Thermal correlation of the spin-½ XY antiferromagnet in a field on the Cairo pentagonal lattice at T = 6

The infinite Cairo pentagonal lattice has sites A to F in each cell (x,y). The bonds are A–B, A–C, A–E(0,−1), B–C(1,0), B–D, B–F(0,−1), C–E, D–E, D–F, E–F(−1,0) and their translates, where a bare letter means cell 0. Each site has Pauli matrices X, Y, Z, and H is the sum of XᵢXⱼ + YᵢYⱼ over bonds and −2 Zᵢ over sites. Bound ⟨X₁X₂⟩, where spin 1 is on A and spin 2 is on B, in any equilibrium state at temperature T = 6 that has all of H's symmetries.

Bounds are rounded outwards (lower ones down, upper ones up), unless marked "about". Gaps come from the printed numbers.

In equilibrium no local operator a can lower the free energy, which gives the energy–entropy balance ⟨a†[H,a]⟩/T ≥ ⟨a†a⟩ ln(⟨a†a⟩/⟨aa†⟩). The right side is convex, and so at least its tangent (1 + t)⟨a†a⟩ − c⟨aa†⟩ whenever c ≥ eᵗ.

Number the nearby sites 3 = C, 4 = E(0,−1), 5 = C(1,0), 6 = D, 7 = F(0,−1). Then [H, X₁] = −2iZ₁Y₂ − 2iZ₁Y₃ − 2iZ₁Y₄ − 4iY₁ and [H, Z₁] = −2iY₁X₂ + 2iX₁Y₂ − 2iY₁X₃ + 2iX₁Y₃ − 2iY₁X₄ + 2iX₁Y₄, and so on. Symmetry, with complex conjugation, reduces the averages needed below to m₁ = ⟨X₁X₂⟩, m₂ = ⟨Z₁Z₂⟩, m₃ = ⟨X₁X₅⟩, m₄ = ⟨X₁X₆⟩, m₅ = ⟨X₁X₃⟩, m₆ = ⟨X₂X₃⟩ and m₇ = ⟨X₂X₄⟩. Each inequality is scaled to whole numbers.

For a lower bound:
a = X₁X₂ + Y₁Y₂ − Z₁Z₂ has ⟨a†a⟩ = 3 + 4m₁ − 2m₂, ⟨aa†⟩ = 3 + 4m₁ − 2m₂ and ⟨a†[H,a]⟩ = −32m₁ − 8m₃ − 16m₄ − 8m₅ − 8m₆ − 8m₇, and with t = 0, c = 1 gives −4m₁ − m₃ − 2m₄ − m₅ − m₆ − m₇ ≥ 0.
a = X₂ − X₁Z₂ − iY₁ + iZ₁Y₂ has ⟨a†a⟩ = 4 − 4m₂, ⟨aa†⟩ = 4 + 4m₂ and ⟨a†[H,a]⟩ = −16m₁ − 8m₅, and with t = 1/2, c = 5/3 gives 1 − 4m₁ + 19m₂ − 2m₅ ≥ 0.
a = Z₂ − iX₁Y₂ + iY₁X₂ − Z₁ has ⟨a†a⟩ = 4 − 8m₁ − 4m₂, ⟨aa†⟩ = 4 + 8m₁ − 4m₂ and ⟨a†[H,a]⟩ = 16 − 64m₁ − 16m₂ + 8m₃ + 16m₄ − 8m₅ + 8m₆ + 8m₇, and with t = 3/2, c = 9/2 gives 8 + 34m₁ − 8m₂ + m₃ + 2m₄ − m₅ + m₆ + m₇ ≥ 0.
Added with weights 5, 2, 5, these make 42 + 142m₁ − 2m₂ − 14m₅ ≥ 0. As no m exceeds 1 in size, m₁ ≥ −29/71, about −0.408.

For an upper bound:
a = Z₂ has ⟨a†a⟩ = 1, ⟨aa†⟩ = 1 and ⟨a†[H,a]⟩ = −16m₁, and with t = 0, c = 1 gives −m₁ ≥ 0.
So m₁ ≤ 0.

Imposing this for every a on k connected sites, at 12 equally spaced t up to ±1.375, with stationarity and positive density matrices on k + 1 sites, is a semidefinite program. Gaps are relative to the size of the last interval's midpoint, −0.167.
k | shapes of k sites | unknown averages | m₁ ≥ | m₁ ≤ | gap | time
1 | 2 | 6 | −1.000 | 0.001 | 599% | 0.1 s
2 | 2 | 28 | −0.314 | −0.065 | 149% | 0.2 s
3 | 4 | 195 | −0.242 | −0.091 | 90% | 6 s

At k = 3, the range is [−0.625, 0.622] without the balance inequalities, [−0.391, −0.085] with only the negative t, [−0.243, −0.076] with only the positive t, and [−0.248, −0.089] with four t up to ±1.125. Leaving out stationarity changes neither end by as much as 0.001. At other temperatures, with the t spaced to suit, it is [−0.047, −0.037] at T = 24, [−0.103, −0.064] at T = 12, [−0.395, −0.098] at T = 3 and [−0.460, −0.077] at T = 3/2.